A particle in a polyiamond of 35 triangles

·· ·· ▲A ▼B ▲C ·· ·· ·· ·· ··
▼D ▲E ▼F ▲G ▼H ▲I ▼J ▲K ▼L ▲M
▲N ▼O ▲P ▼Q ▲R ▼S ▲T ▼U ▲V ··
▼W ▲X ▼Y ▲Z ▼a ▲b ▼c ▲d ▼e ▲f
·· ·· ·· ▼g ·· ▼h ·· ▼i ·· ··

These equilateral triangles of side 1 are joined along their common edges. Bound the lowest eigenvalue λ₁ of the continuum −∇² with hard walls. Is the uncorrected Crouzeix–Raviart level a lower bound?

Bounds are rounded outwards (lower ones down, upper ones up), and the tabulated levels μ are rounded down. Gaps and percentages come from the printed numbers.

The area is 35√3/4, so Faber–Krahn gives λ₁ ≥ 1.198. Along the three lattice directions, chord lengths ℓ are at most (5, 5, 4) in H, I, S, T and c; (5, 4, 4) in E, F, G, O, P, Q, R, Y, Z, a and b; (5, 4, 3) in J, K and U. Each chord costs at least π²/ℓ², |∇ψ|² is 2/3 of the three squared derivatives' sum, and no triangle, listed or not, has a smaller Σ1/ℓ² than the first, so λ₁ ≥ (2π²/3)(1/25 + 1/25 + 1/16) ≥ 0.9376.

Crouzeix–Raviart functions are linear on each triangle and match only at edge midpoints. Their lowest level μ obeys μu = 16u − 4s, where s sums u over the other edges of an edge's two triangles. By Collatz–Wielandt, the largest s/u for any positive u on the 42 inner edges bounds μ from below:

edge | u | s | s/u ≤
AB | 14 | 34 + 15 = 49 | 3.500
AF | 34 | 14 + 46 + 64 = 124 | 3.648
BC | 15 | 14 + 40 = 54 | 3.600
CH | 40 | 15 + 69 + 63 = 147 | 3.675
DE | 25 | 46 + 46 = 92 | 3.680
EF | 46 | 34 + 25 + 46 + 64 = 169 | 3.674
EO | 46 | 25 + 46 + 33 + 62 = 166 | 3.609
FG | 64 | 34 + 46 + 69 + 85 = 234 | 3.657
GH | 69 | 40 + 64 + 85 + 63 = 252 | 3.653
GQ | 85 | 64 + 69 + 84 + 96 = 313 | 3.683
HI | 63 | 40 + 69 + 46 + 77 = 232 | 3.683
IJ | 46 | 63 + 77 + 29 = 169 | 3.674
IS | 77 | 63 + 46 + 93 + 81 = 283 | 3.676
JK | 29 | 46 + 21 + 39 = 106 | 3.656
KL | 21 | 29 + 39 + 6 = 74 | 3.524
KU | 39 | 29 + 21 + 60 + 33 = 143 | 3.667
LM | 6 | 21 | 3.500
NO | 33 | 46 + 13 + 62 = 121 | 3.667
NW | 13 | 33 + 14 = 47 | 3.616
OP | 62 | 46 + 33 + 84 + 65 = 228 | 3.678
PQ | 84 | 85 + 62 + 65 + 96 = 308 | 3.667
PY | 65 | 62 + 84 + 37 + 56 = 239 | 3.677
QR | 96 | 85 + 84 + 93 + 88 = 350 | 3.646
RS | 93 | 77 + 96 + 88 + 81 = 342 | 3.678
Ra | 88 | 96 + 93 + 67 + 68 = 324 | 3.682
ST | 81 | 77 + 93 + 60 + 68 = 298 | 3.680
TU | 60 | 39 + 81 + 68 + 33 = 221 | 3.684
Tc | 68 | 81 + 60 + 60 + 49 = 250 | 3.677
UV | 33 | 39 + 60 + 21 = 120 | 3.637
Ve | 21 | 33 + 29 + 14 = 76 | 3.620
WX | 14 | 13 + 37 = 50 | 3.572
XY | 37 | 65 + 14 + 56 = 135 | 3.649
YZ | 56 | 65 + 37 + 67 + 34 = 203 | 3.625
Za | 67 | 88 + 56 + 34 + 68 = 246 | 3.672
Zg | 34 | 56 + 67 = 123 | 3.618
ab | 68 | 88 + 67 + 60 + 35 = 250 | 3.677
bc | 60 | 68 + 68 + 35 + 49 = 220 | 3.667
bh | 35 | 68 + 60 = 128 | 3.658
cd | 49 | 68 + 60 + 29 + 22 = 179 | 3.654
de | 29 | 21 + 49 + 22 + 14 = 106 | 3.656
di | 22 | 49 + 29 = 78 | 3.546
ef | 14 | 21 + 29 = 50 | 3.572

So μ ≥ 16 − 4×221/60 = 19/15, from TU. Liu's bound 1/λ₁ ≤ 1/μ + (0.1893h)² allows for what such functions miss on triangles of side h. With h = 1 it gives λ₁ ≥ 1.211. From above, take a continuous piecewise linear ψ with these values on the lattice with h = 1/2, where dots lie on the wall:

             ·   ·   ·
           ·   3   4   ·
 ·   ·   ·   6   9   7   ·   ·   ·   ·   ·
   ·   3   8  13  14  12   8   5   2   0   ·
     ·   8  14  18  18  15  11   6   ·   ·   ·
   ·   6  12  17  19  18  15  11   5   ·
 ·   3   8  12  16  16  15  12   8   3   ·
   ·   3   6   9  10  10   9   6   4   1   ·
     ·   ·   ·   4   ·   3   ·   2   ·   ·   ·
               ·   ·   ·   ·   ·   ·
                 ·       ·       ·

With Σψ² = 5341 and Σψψ′ = 14363 over neighbouring pairs, λ₁ ≤ 32(16023 − 14363)/(16023 + 14363) ≤ 1.749. On finer meshes, the same two methods give:

h | edges | μ | lower | upper | gap/upper | time
1/2 | 189 | 1.502 | 1.482 | 1.737 | 15% | 20 ms
1/4 | 798 | 1.5642 | 1.5587 | 1.6497 | 5.5% | 40 ms
1/8 | 3276 | 1.58794 | 1.5865 | 1.6205 | 2.1% | 90 ms
1/16 | 13272 | 1.59717 | 1.5968 | 1.6100 | 0.82% | 1.0 s (also bounding λ₂ to λ₅)

Given λ₂ ≥ 3.16 from the last mesh, Lehmann–Goerisch with 3429 quartic functions narrows this to 1.603330 ≤ λ₁ ≤ 1.603388.

At h = 1, μ ≈ 1.338. With λ₁ ≈ 1.6034, and from h = 1 to 1/16, μ/λ₁ − 1 is −17%, −6.3%, −2.4%, −0.96% and −0.39%. So μ isn't seen to exceed λ₁ on these meshes, though only Liu's term guarantees a bound. That term accounts for 16% of the slack at h = 1/2 and 5.6% at 1/16.